Density-matrix bounds for the cyclopentadienyl radical (C₅H₅) as its C2–H2 and C5–H5 bonds stretch, (9e, 9o)

The model geometry is planar C2v, with these bond lengths in Å: C1–C2, C1–C5 1.42; C2–C3, C4–C5 1.37; C3–C4 1.46; C1–H1 1.08; C2–H2, C5–H5 1.07; C3–H3, C4–H4 1.07. Angles: C5–C1–C2 109°, H2–C2–C1 125°, H3–C3–C2 127°. From there C2–H2 and C5–H5 are set to r = 0.9, 1.07, 1.3, 1.6, 1.8, 2.1 and 2.7 Å, the pieces moving rigidly. At each point H is the Coulomb Hamiltonian of 9 electrons in the 9 natural orbitals of a ²B₁ CASSCF/6-31G solution, with 13 inner orbitals (8 a₁, 5 b₂) kept full. This finite model is defined by its integrals in double precision, and its lower bounds say nothing about the continuum.

Orbitals at 1.07 Å (C2v labels; main atomic weights):
1 (a₁): σ(C2–H2, C5–H5); H2/H5 1s 43%, C2/C5 2p 37%
2 (b₂): σ(C2–H2, C5–H5); H2/H5 1s 44%, C2/C5 2p 41%
3 (b₁): π(C–C); C2/C5 2p 41%, C3/C4 2p 40%
4 (a₂): π(C2–C3, C4–C5); C2/C5 2p 65%, C3/C4 2p 34%
5 (b₁): π(C3–C4); C1 2p 52%, C3/C4 2p 44%
6 (a₂): π*(C–C); C3/C4 2p 65%, C2/C5 2p 34%
7 (b₁): π*(C–C); C2/C5 2p 55%, C1 2p 29%
8 (a₁): σ*(C2–H2, C5–H5); H2/H5 1s 55%, C2/C5 2s 21%
9 (b₂): σ*(C2–H2, C5–H5); H2/H5 1s 54%, C2/C5 2p 27%

E(r) is H's lowest doublet eigenvalue, in millihartree (mEh) from −192.103 hartree. The correlation energy will mean its depth below Φ, the high-spin determinant of these orbitals with most weight in that state. How do the lower bounds hold up along this path, and what do they prove about its shape?

Energy bounds are rounded outwards (lower ones down, upper ones up). The gaps and percentages that follow come from the printed numbers.

⟨H⟩ is linear in the one- and two-electron density matrices (the moments), so its minimum under conditions that every state obeys is a lower bound, here certified in interval arithmetic. The minimizing moments are called the optimum. With annihilators a, occupations n = a†a and their total N, ⟨B†B⟩ ≥ 0 for any linear combination B of monomials aa (D), a†a† (Q) or a†a (G). For aaa (T1) or a†aa (T2), the three-electron terms cancel in ⟨B†B + BB†⟩ ≥ 0. With S_z = S = 1/2, the sum rules are ⟨X(N↑ − 5)⟩ = ⟨X(N↓ − 4)⟩ = ⟨XS₊⟩ = 0 for X = 1 or a†a.

Full CI gives the trial state Ψ (²B₁), which is numerically exact, so the gaps below are the lower bounds' own slack.
r | natural occupations | weight of Φ | correlation energy | E ≤
0.9 Å | 1.99 1.99 1.93 1.89 1.01 0.09 0.08 0.01 0.01 | 0.88 | 93.3 | −34.240
1.07 Å | 1.98 1.98 1.93 1.88 1.01 0.09 0.08 0.02 0.02 | 0.87 | 103 | −102.703
1.3 Å | 1.96 1.96 1.93 1.88 1.01 0.09 0.08 0.04 0.04 | 0.85 | 119 | −65.561
1.6 Å | 1.93 1.92 1.91 1.88 1.02 0.09 0.09 0.09 0.08 | 0.81 | 146 | 34.149
1.8 Å | 1.93 1.87 1.87 1.86 1.02 0.15 0.13 0.09 0.09 | 0.76 | 170 | 96.038
2.1 Å | 1.92 1.86 1.75 1.72 1.02 0.28 0.25 0.10 0.10 | 0.66 | 217 | 166.590
2.7 Å | 1.92 1.82 1.43 1.34 1.05 0.66 0.57 0.11 0.10 | 0.39 | 338 | 231.15
At 2.7 Å, Φ is a poor reference. It may lie well above the Hartree–Fock determinant, which would make the relative gaps there look smaller.

Lower bounds, with each gap as a share of the correlation energy:
r | DQ | DQG | DQG+T1 | DQG+T1+T2
0.9 Å | −617 (625%) | −46.82 (13%) | −36.38 (2.3%) | −34.419 (0.19%)
1.07 Å | −1057 (927%) | −116.54 (13%) | −105.34 (2.6%) | −102.957 (0.25%)
1.3 Å | −1343 (1073%) | −81.35 (13%) | −69.41 (3.2%) | −65.966 (0.34%)
1.6 Å | −1426 (1000%) | 15.12 (13%) | 27.81 (4.3%) | 33.437 (0.49%)
1.8 Å | −1405 (883%) | 73.9 (13%) | 87.46 (5.0%) | 95.051 (0.58%)
2.1 Å | −1337 (693%) | 138.2 (13%) | 153.99 (5.8%) | 165.161 (0.66%)
2.7 Å | −1192 (421%) | 192.0 (12%) | 210.8 (6.0%) | 227.81 (0.99%)
mean seconds | 0.9 | 1.0 | 2.3 | 19

Next is the DQG optimum, uncertified. An eigenvalue is the least value of a condition's mean square over B with coefficients of norm 1 (– if above −10⁻⁵). At 1.3 Å, 1.6 Å, 1.8 Å, 2.1 Å and 2.7 Å another doublet is so close that the optimum may resemble a mixture of states.
r | DQG gap | largest difference from Ψ's occupations | T1 eigenvalue | T2 eigenvalue | gap closed by T1
0.9 Å | 12.58 | 0.084 | −0.017 | −0.026 | 83%
1.07 Å | 13.837 | 0.089 | −0.018 | −0.027 | 81%
1.3 Å | 15.789 | 0.098 | −0.021 | −0.030 | 76%
1.6 Å | 19.029 | 0.12 | −0.028 | −0.037 | 67%
1.8 Å | 22.138 | 0.15 | −0.033 | −0.043 | 61%
2.1 Å | 28.39 | 0.20 | −0.051 | −0.058 | 56%
2.7 Å | 39.15 | 0.23 | −0.093 | −0.13 | 48%

At 1.07 Å, Ψ has the leading weights |222210000⟩ 0.872, |221210100⟩ 0.019, |222111000⟩ 0.018 (digits are occupations of that point's natural orbitals, in order). The DQG optimum violates T1, for example on orbitals 3 [π(C–C)], 5 [π(C3–C4)] and 7 [π*(C–C)]. For B = a₇↓a₅↓a₃↓ (braces are anticommutators), {B†, B} = n₃↓n₅↓n₇↓ + (1−n₃↓)(1−n₅↓)(1−n₇↓) = 1 − n₃↓ − n₅↓ − n₇↓ + n₃↓n₅↓ + n₃↓n₇↓ + n₅↓n₇↓ has the mean 0.009 in Ψ, but −0.005 in that optimum. Alone, this inequality gives E ≥ −116.48, closing 0.4% of the gap.

That optimum also violates T2, for example on orbitals 3 [π(C–C)], 4 [π(C2–C3, C4–C5)], 5 [π(C3–C4)] and 6 [π*(C–C)]. Take B₁ = a†₅↑a₆↓a₃↓ and B₂ = a†₄↑a₅↓a₃↓.
rounded mean of | Ψ | DQG
{B₁†, B₁} = n₃↓(1−n₅↑)n₆↓ + (1−n₃↓)n₅↑(1−n₆↓) = n₅↑ − n₃↓n₅↑ + n₃↓n₆↓ − n₅↑n₆↓ | 0.0217 | 0.0142
{B₂†, B₂} = n₃↓(1−n₄↑)n₅↓ + (1−n₃↓)n₄↑(1−n₅↓) | 0.0187 | 0.0029
{B₁†, B₂} = −[n₃↓ + (1−n₃↓)]a†₄↑a†₆↓a₅↓a₅↑ = −a†₄↑a†₆↓a₅↓a₅↑ | −0.0063 | −0.0108
In the last column the cross term's size exceeds the Cauchy–Schwarz limit √(0.0142×0.0029) = 0.0064. For B = B₁ + B₂, ⟨B†B + BB†⟩ = 0.0142 + 0.0029 − 2×0.0108 = −0.0045, against 0.0278 in Ψ. Alone, this 2×2 block gives E ≥ −116.51, closing 0.2% of the gap.

At 2.7 Å, where the DQG gap is largest in mEh, Ψ has the leading weights |222210000⟩ 0.388, |221111100⟩ 0.165, |222012000⟩ 0.079. The DQG optimum violates T1, for example on orbitals 2 [π(C2–C3, C4–C5)], 3, 4 [σ(C2–H2, C5–H5)] and 6, 7 [σ*(C2–H2, C5–H5)]. Take B₁ = a₆↑a₃↓a₂↓ and B₂ = a₇↑a₄↓a₂↓.
rounded mean of | Ψ | DQG
{B₁†, B₁} = n₂↓n₃↓n₆↑ + (1−n₂↓)(1−n₃↓)(1−n₆↑) = 1 − n₂↓ − n₃↓ − n₆↑ + n₂↓n₃↓ + n₂↓n₆↑ + n₃↓n₆↑ | 0.171 | 0.361
{B₂†, B₂} = n₂↓n₄↓n₇↑ + (1−n₂↓)(1−n₄↓)(1−n₇↑) | 0.115 | 0.031
{B₁†, B₂} = [n₂↓ + (1−n₂↓)]a†₃↓a†₆↑a₇↑a₄↓ = a†₃↓a†₆↑a₇↑a₄↓ | 0.129 | 0.179
In the last column the cross term's size exceeds the Cauchy–Schwarz limit √(0.361×0.031) = 0.106. For B = B₁ − 2B₂, ⟨B†B + BB†⟩ = 0.361 + 4×0.031 − 4×0.179 = −0.231, against 0.115 in Ψ. Alone, this 2×2 block gains next to nothing.

That optimum also violates T2, for example on orbitals 5 [π(C3–C4)] and 9 [π*(C–C)]. For B = a†₉↑a₉↓a₅↓, {B†, B} = n₅↓(1−n₉↑)n₉↓ + (1−n₅↓)n₉↑(1−n₉↓) = n₉↑ − n₅↓n₉↑ + n₅↓n₉↓ − n₉↑n₉↓ has the mean 0.024 in Ψ, but −0.013 in that optimum. Alone, this inequality gains next to nothing.

One point's lower bound and another's upper bound enclose E(2.7 Å) − E(1.07 Å), which the trial energies put at 333.853.
conditions | at least | at most | width over that
DQG | 192.0 − (−102.703) = 294.703 | 231.15 − (−116.54) = 347.69 | 16%
DQG+T1 | 210.8 − (−102.703) = 313.503 | 231.15 − (−105.34) = 336.49 | 6.9%
DQG+T1+T2 | 227.81 − (−102.703) = 330.513 | 231.15 − (−102.957) = 334.107 | 1.1%
DQG proves that 1.07 Å is the lowest of these points in this orbital space, whereas DQ cannot rule out 0.9 Å, 1.3 Å, 1.6 Å, 1.8 Å, 2.1 Å or 2.7 Å.